Anticommutation bounds for the Kitaev model in a field on a 12-site fragment of the honeycomb lattice

With Pauli matrices X, Y, Z on 12 sites, H is the sum of
−2XᵢXⱼ on i–j = 3–4, 5–6, 7–10, 9–12
−YᵢYⱼ on i–j = 1–2, 4–7, 6–9, 8–11
−3ZᵢZⱼ on i–j = 2–4, 3–6, 7–8, 9–10
−2Zᵢ on every site
Bound its lowest eigenvalue E₀.

Bounds, including those on the stars' eigenvalues, are rounded outwards (lower ones down, upper ones up). Percentages come from the printed bounds.

The 24 terms alone give E₀ ≥ −16×2 − 4×1 − 4×3 = −48. If strings P anticommute in pairs, (Σ cP)² = Σ c². Split H into such groups, and add up their minima:
  −2X₃X₄ − 3Z₂Z₄ ≥ −√13
  −2X₅X₆ − 3Z₃Z₆ ≥ −√13
  −2X₇X₁₀ − Y₄Y₇ − 3Z₇Z₈ ≥ −√14
  −2X₉X₁₂ − Y₆Y₉ − 3Z₉Z₁₀ ≥ −√14
  −Y₁Y₂ − 2Z₁ ≥ −√5
  −Y₈Y₁₁ − 2Z₈ ≥ −√5
  the 10 terms left, one by one, ≥ −20
So E₀ ≥ −2×√13 − 2×√14 − 2×√5 − 10×2 ≥ −39.167.

Halving some terms between two groups does better:
  −X₃X₄ − 0.5Y₄Y₇ − 3Z₂Z₄ ≥ −√10.25
  −X₃X₄ − 2Z₃ ≥ −√5
  −X₅X₆ − 0.5Y₆Y₉ − 3Z₃Z₆ ≥ −√10.25
  −X₅X₆ − 2Z₅ ≥ −√5
  −X₇X₁₀ − 0.5Y₄Y₇ − 3Z₇Z₈ ≥ −√10.25
  −X₇X₁₀ − 2Z₇ ≥ −√5
  −X₉X₁₂ − 0.5Y₆Y₉ − 3Z₉Z₁₀ ≥ −√10.25
  −X₉X₁₂ − 2Z₉ ≥ −√5
  −0.5Y₁Y₂ − 2Z₁ ≥ −√4.25
  −0.5Y₁Y₂ − 2Z₂ ≥ −√4.25
  −0.5Y₈Y₁₁ − 2Z₈ ≥ −√4.25
  −0.5Y₈Y₁₁ − 2Z₁₁ ≥ −√4.25
  the 4 terms left, one by one, ≥ −8
So E₀ ≥ −4×√10.25 − 4×√5 − 4×√4.25 − 4×2 ≥ −37.997.

Or split H into stars, each with the field on a site and half of each of its bonds. Their lowest eigenvalues are at least −2.062 for {1,11}, −3.536 for {2,8}, −3.641 for {3,10}, −3.675 for {4,6,7,9} and −2.237 for {5,12}, so E₀ ≥ −37.652.

From above, take a stabilizer state with Z₁ = Z₂ = Z₃ = Z₄ = Z₅ = Z₆ = Z₇ = Z₈ = Z₉ = Z₁₀ = Z₁₁ = Z₁₂ = +1. Then Z₂Z₄ = Z₂·Z₄ = +1, Z₃Z₆ = Z₃·Z₆ = +1, Z₇Z₈ = Z₇·Z₈ = +1 and Z₉Z₁₀ = Z₉·Z₁₀ = +1. The other 8 terms average 0, as each anticommutes with one of these (X₃X₄ with Z₃, X₅X₆ with Z₅, X₇X₁₀ with Z₇, X₉X₁₂ with Z₉, Y₁Y₂ with Z₁, Y₄Y₇ with Z₄, Y₆Y₉ with Z₆, Y₈Y₁₁ with Z₈). So E₀ ≤ −4×3 − 12×2 = −36.

A Lanczos vector on 4096 states certifies E₀ ≤ −37.20324. Relative to that upper bound, the groups are 2.1% off, the stars 1.2% and the stabilizer state 3.2%. A moment bound minimizes ⟨H⟩ requiring only ⟨O†O⟩ ≥ 0, for O in the span of 1 and:
  the 36 single Paulis (60 moments after symmetry): E₀ ≥ −38.271, 2.9% off
  the 24 terms, knowing only which anticommute (Lovász): E₀ ≥ −37.463, 0.70% off
  the terms, with their true products (135 moments): E₀ ≥ −37.290, 0.23% off
  + all strings on a site or bond (458 moments, 0.2 s): E₀ ≥ −37.2040, 0.0020% off
  + products of touching terms (579 moments, 0.3 s): E₀ ≥ −37.2033, <0.001% off
  + products of any two terms (3556 moments, 25 s): E₀ ≥ −37.2033, <0.001% off

Uncertified means of each type of term:
term | Lovász | last relaxation | a ground state
XX | 0.274 | 0.239 | 0.239
YY | 0.169 | 0.120 | 0.120
ZZ | 0.957 | 0.952 | 0.952
Z | 0.963 | 0.975 | 0.975